One qubit and two modes with longitudinal and transverse coupling

With Pauli matrices X, Y, Z and untruncated oscillators a and b, in units of a's quantum,
H = 0.5Z + a†a + b†b + Z(a + a†) + 0.8X(b + b†).
Bound the ground energy E from below, by sums of squares and by constraints on the ground state's moments.

Bounds are rounded outwards (lower ones down, upper ones up). Gaps and percentages come from the printed numbers, unless stated otherwise.

H is real and commutes with Z(−1)^(b†b). A Ritz state with up to 12 quanta gives E ≤ −1.63963480, which is S ≈ 1.14 below the uncoupled level at −0.500. Dropping the squares A†A with A = Z + a and A†A with A = 0.8X + b leaves −1.64 + 0.5Z, so E ≥ −2.1400, a gap of 0.44 S.

Any other squares A†A may be dropped too, if what remains acts on the qubit alone. Letting A combine a, a†, b, b† and qubit operators of the same symmetry gives −1.9314, closing 42% of that gap. Further terms in A, the best pair first, with the runners-up in brackets:
iYb and iYb†: −1.6845, 91% closed (in their place, the pair with iYa would reach about −1.6845 and that with Xb −1.7832).
Za and Za†: −1.6487, 98% closed (in their place, the pair with Xb would reach about −1.6679 and that with Xa −1.6777).
Xb and Xb†: −1.6436, 99% closed (in their place, the pair with Xa would reach about −1.6487 and that with iYa −1.6487).

Pruned and rounded, such a certificate is H = R + Σ Qᵢⱼvᵢ†vⱼ, with Q positive semidefinite and given by its lower triangle:
v = (Z, a, a†, Za, Za†, iYb, iYb†),
Q = [1.041; 0.5, 0.25; 0.5, 0.249, 0.25; −0.499, −0.249, −0.249, 0.25; 0.499, 0.249, 0.249, −0.249, 0.25; 0.498, 0.162, 0.163, −0.162, 0.162, 0.879; 0.302, 0.163, 0.162, −0.162, 0.162, 0, 0.121].
Expanding reproduces H's terms with oscillators, for example:
Za: 0.5 + 0.5 = 1
Xb: 0.498 + 0.302 = 0.8
a†a: 0.25 + 0.25 + 0.25 + 0.25 = 1
b†b: 0.879 + 0.121 = 1
a: −0.499 + 0.499 = 0
a²: 0.249 − 0.249 = 0
Za²: 0.249 − 0.249 = 0
Za†a: −2·0.249 + 2·0.249 = 0
Xab: −0.162 + 0.162 = 0
Xb†a: −0.162 + 0.162 = 0
What remains is R = −1.662 + 0.002Z, whose lowest eigenvalue gives E ≥ −1.664. This short version closes 95% of the first gap.

Allowing every A that is linear in the oscillators is the same as minimizing ⟨H⟩ over moments of degree 2 with all ⟨A†A⟩ ≥ 0, and gives −1.6436. An eigenstate also has ⟨[H, O]⟩ = 0, which that optimum violates. For example, with shares from unrounded bounds:
[H, Za] = −1 − Za − 1.6i(Yab + Yb†a) has the mean 0.016. Imposed alone, it closes 3.4% of what is left.
[H, Xb] = −0.8 − Xb + iYb + 2i(Yab + Ya†b) has the mean 0.013. Imposed alone, it closes under 1% of what is left.
[H, iYb] = −0.8Z + Xb − iYb + 2(Xab + Xa†b) − 1.6(Zb² + Zb†b) has the mean 0.0086. Imposed alone, it closes under 1% of what is left.
A ground state has ⟨O†[H, O]⟩ ≥ 0 as well, since O cannot lower its energy. The cases that limit the fourth moments are
O = a²: ⟨2Za†²a + 2a†²a²⟩ ≤ 0.
O = ab: ⟨0.8Xa†b†a + Za†b†b + 2a†b†ab⟩ ≤ 0.
O = b²: ⟨1.6Xb†²b + 2b†²b²⟩ ≤ 0.

In the table O runs over the products whose commutator fits the degree, and ⟨Oᵢ†[H, Oⱼ]⟩ is a positive matrix.
constraints | moments | lower bound | gap/S | time
degree 2: squares | 17 | −1.6436 | 0.0035 | 8 ms
and [H, O] | 17 | −1.6421 | 0.0022 | 10 ms
and O†[H, O] | 17 | −1.6421 | 0.0022 | 10 ms
degree 4: squares alone | 75 | −1.6436 | 0.0035 | 40 ms
and O†[H, O] for O = a², ab, b² | 75 | −1.64006 | 3.7e-4 | 30 ms
and [H, O] | 75 | −1.63981 | 1.5e-4 | 40 ms
and O†[H, O] | 75 | −1.63963515 | 3.1e-7 | 60 ms
Squares of degree 4 alone gain nothing, as their quartic terms cannot cancel. The solver's residuals are bounded with the ground state's ‖aᵏψ‖ ≤ 1 and ‖bᵏψ‖ ≤ 0.8ᵏ, which follow from taking those powers for O. Maximizing ⟨H⟩ under the last row's constraints gives E ≤ −1.63947 with no trial state.

With ⟨H⟩ held below the Ritz bound, the sixth row encloses these moments of the equal mixture of ground states:
moment | first row's optimum (uncertified) | proved
⟨Z⟩ | −0.910 | [−0.927, −0.925]
⟨Za⟩ | −0.884 | [−0.8902, −0.8893]
⟨Xb⟩ | −0.215 | [−0.2051, −0.2043]
⟨a²⟩ | 0.884 | [0.8893, 0.8902]
⟨a†a⟩ | 0.855 | [0.866, 0.869]
⟨b†b⟩ | 0.070 | [0.0627, 0.0634]